Rotating before bounding: six Pauli strings on three qubits

Each site has a spin ½ with Pauli matrices X, Y, Z, and a string is a product of these. Enclose the lowest eigenvalue E₀ of
  (a) H = −4X₂ + 2Z₂ + 2Z₁Z₂ + X₂Z₃ + 4Z₂Z₃ − Y₁X₂X₃
  (b) H = X₂ + 4Z₂ + 4Z₁Z₂ + 3X₂Z₃ − 3Z₂Z₃ − Y₁X₂X₃
  (c) H = X₂ − Z₂ − Z₁Z₂ + X₂Z₃ − Z₂Z₃ − Y₁X₂X₃

Bounds, including intermediate ones, are rounded outwards (lower ones down, upper ones up). Percentages come from the rounded numbers as printed.

(a) A sum Σ aP of mutually anticommuting strings squares to Σ a², so it is at least −√(Σ a²). Splitting the terms into such groups,
  −4X₂ + 4Z₂Z₃ ≥ −√(16 + 16) = −4√2
  2Z₂ − Y₁X₂X₃ + X₂Z₃ ≥ −√(4 + 1 + 1) = −√6
  2Z₁Z₂ ≥ −2
and E₀ ≥ −2 − 4√2 − √6 ≥ −10.1064.

A unitary U = exp(iθG/2) keeps the spectrum but changes this bound, so G and θ can be chosen to improve it. A string P that anticommutes with G becomes U†PU = cP + i·sPG, where c = cos θ and s = sin θ. G = Y₂ with c = 0.96, s = −0.28 sends
  −4X₂ → −3.84X₂ − 1.12Z₂, 2Z₂ → 1.92Z₂ − 0.56X₂, 2Z₁Z₂ → 1.92Z₁Z₂ − 0.56Z₁X₂, X₂Z₃ → 0.96X₂Z₃ + 0.28Z₂Z₃, 4Z₂Z₃ → 3.84Z₂Z₃ − 1.12X₂Z₃, −Y₁X₂X₃ → −0.96Y₁X₂X₃ − 0.28Y₁Z₂X₃
and gives H′ = −4.4X₂ + 0.8Z₂ + 1.92Z₁Z₂ − 0.56Z₁X₂ − 0.16X₂Z₃ + 4.12Z₂Z₃ − 0.96Y₁X₂X₃ − 0.28Y₁Z₂X₃.

Grouping again,
  −4.4X₂ − 0.28Y₁Z₂X₃ + 4.12Z₂Z₃ ≥ −6.035
  −0.56Z₁X₂ + 1.92Z₁Z₂ ≥ −2
  0.8Z₂ − 0.96Y₁X₂X₃ − 0.16X₂Z₃ ≥ −1.26
so E₀ ≥ −9.295.

For an upper bound, use the original H and take the state (unnormalized, with Z = 1 on ↑):
  |↑↑↑⟩ + 5|↑↓↑⟩ + 2i|↓↑↓⟩ + i|↓↓↓⟩ on sites 1, 2 and 3, with ⟨X₂⟩ = 14/31, ⟨Z₂⟩ = −21/31, ⟨Z₁Z₂⟩ = ⟨Z₂Z₃⟩ = −27/31, ⟨X₂Z₃⟩ = 6/31, ⟨Y₁X₂X₃⟩ = 22/31
This gives ⟨H⟩ = −4·(14/31) + 2·(−21/31) + 2·(−27/31) + 6/31 + 4·(−27/31) − 22/31 = −276/31 ≤ −8.9032.

Hence −9.295 ≤ E₀ ≤ −8.9032, a gap of 4.4% of the trial energy's depth below the spectrum's mean (at 0). Numerically (uncertified) E₀ ≈ −8.9186, so the lower bound has 96% of the slack.

(b) Grouping the terms,
  X₂ + 4Z₁Z₂ ≥ −√(1 + 16) = −√17
  4Z₂ − Y₁X₂X₃ + 3X₂Z₃ ≥ −√(16 + 1 + 9) = −√26
  −3Z₂Z₃ ≥ −3
and E₀ ≥ −3 − √17 − √26 ≥ −12.2222.

G = Y₂ with c = 0.6, s = 0.8 sends
  X₂ → 0.6X₂ − 0.8Z₂, 4Z₂ → 2.4Z₂ + 3.2X₂, 4Z₁Z₂ → 2.4Z₁Z₂ + 3.2Z₁X₂, 3X₂Z₃ → 1.8X₂Z₃ − 2.4Z₂Z₃, −3Z₂Z₃ → −1.8Z₂Z₃ − 2.4X₂Z₃, −Y₁X₂X₃ → −0.6Y₁X₂X₃ + 0.8Y₁Z₂X₃
and gives H′ = 3.8X₂ + 1.6Z₂ + 2.4Z₁Z₂ + 3.2Z₁X₂ − 0.6X₂Z₃ − 4.2Z₂Z₃ − 0.6Y₁X₂X₃ + 0.8Y₁Z₂X₃.

Grouping again,
  3.8X₂ + 0.8Y₁Z₂X₃ − 4.2Z₂Z₃ ≥ −5.721
  3.2Z₁X₂ + 2.4Z₁Z₂ ≥ −4
  1.6Z₂ − 0.6Y₁X₂X₃ − 0.6X₂Z₃ ≥ −1.812
so E₀ ≥ −11.533.

For an upper bound, use the original H and start from the state with Z₁ = 1, Z₂ = Z₃ = −1. Apply U in turn for
  G = Y₂, c₁ = 40/41, s₁ = 9/41
  G = Y₁Y₂X₃, c₂ = 40/41, s₂ = 9/41
Only products of the fixed strings have nonzero means in the starting state, so ⟨X₂⟩ = s₁c₂ = 360/1681, ⟨Z₂⟩ = −c₁c₂ = −1600/1681, ⟨Z₁Z₂⟩ = −c₁ = −40/41, ⟨X₂Z₃⟩ = −s₁ = −9/41, ⟨Z₂Z₃⟩ = c₁ = 40/41, ⟨Y₁X₂X₃⟩ = c₁s₂ = 360/1681. This gives ⟨H⟩ = 360/1681 + 4·(−1600/1681) + 4·(−40/41) + 3·(−9/41) − 3·(40/41) − 360/1681 ≤ −11.2950.

Hence −11.533 ≤ E₀ ≤ −11.2950, a gap of 2.1% of the trial energy's depth below the spectrum's mean (at 0). Numerically E₀ ≈ −11.3120, so the lower bound has 93% of the slack.

(c) Grouping the terms,
  X₂ − Z₁Z₂ ≥ −√(1 + 1) = −√2
  −Z₂ − Y₁X₂X₃ + X₂Z₃ ≥ −√(1 + 1 + 1) = −√3
  −Z₂Z₃ ≥ −1
and E₀ ≥ −1 − √2 − √3 ≥ −4.1463.

G = Y₂Z₃ with c = 0.6, s = 0.8 sends
  X₂ → 0.6X₂ − 0.8Z₂Z₃, −Z₂ → −0.6Z₂ − 0.8X₂Z₃, −Z₁Z₂ → −0.6Z₁Z₂ − 0.8Z₁X₂Z₃, X₂Z₃ → 0.6X₂Z₃ − 0.8Z₂, −Z₂Z₃ → −0.6Z₂Z₃ − 0.8X₂
and gives H′ = −0.2X₂ − 1.4Z₂Z₃ − 1.4Z₂ − 0.2X₂Z₃ − 0.6Z₁Z₂ − 0.8Z₁X₂Z₃ − Y₁X₂X₃.

Grouping again,
  −0.2X₂ − 0.6Z₁Z₂ ≥ −0.633
  −1.4Z₂ − Y₁X₂X₃ − 0.2X₂Z₃ ≥ −1.733
  −0.8Z₁X₂Z₃ − 1.4Z₂Z₃ ≥ −1.613
so E₀ ≥ −3.979.

For an upper bound, use the original H and take the state:
  3|↑↑↑⟩ − |↑↓↑⟩ + i|↓↓↓⟩ on sites 1, 2 and 3, with ⟨X₂⟩ = ⟨X₂Z₃⟩ = −6/11, ⟨Z₂⟩ = 7/11, ⟨Z₁Z₂⟩ = ⟨Z₂Z₃⟩ = 9/11, ⟨Y₁X₂X₃⟩ = 6/11
This gives ⟨H⟩ = −6/11 − 7/11 − 9/11 − 6/11 − 9/11 − 6/11 = −43/11 ≤ −3.9090.

Hence −3.979 ≤ E₀ ≤ −3.9090, a gap of 1.8% of the trial energy's depth below the spectrum's mean (at 0). Numerically E₀ ≈ −3.9349, so the lower bound has 63% of the slack.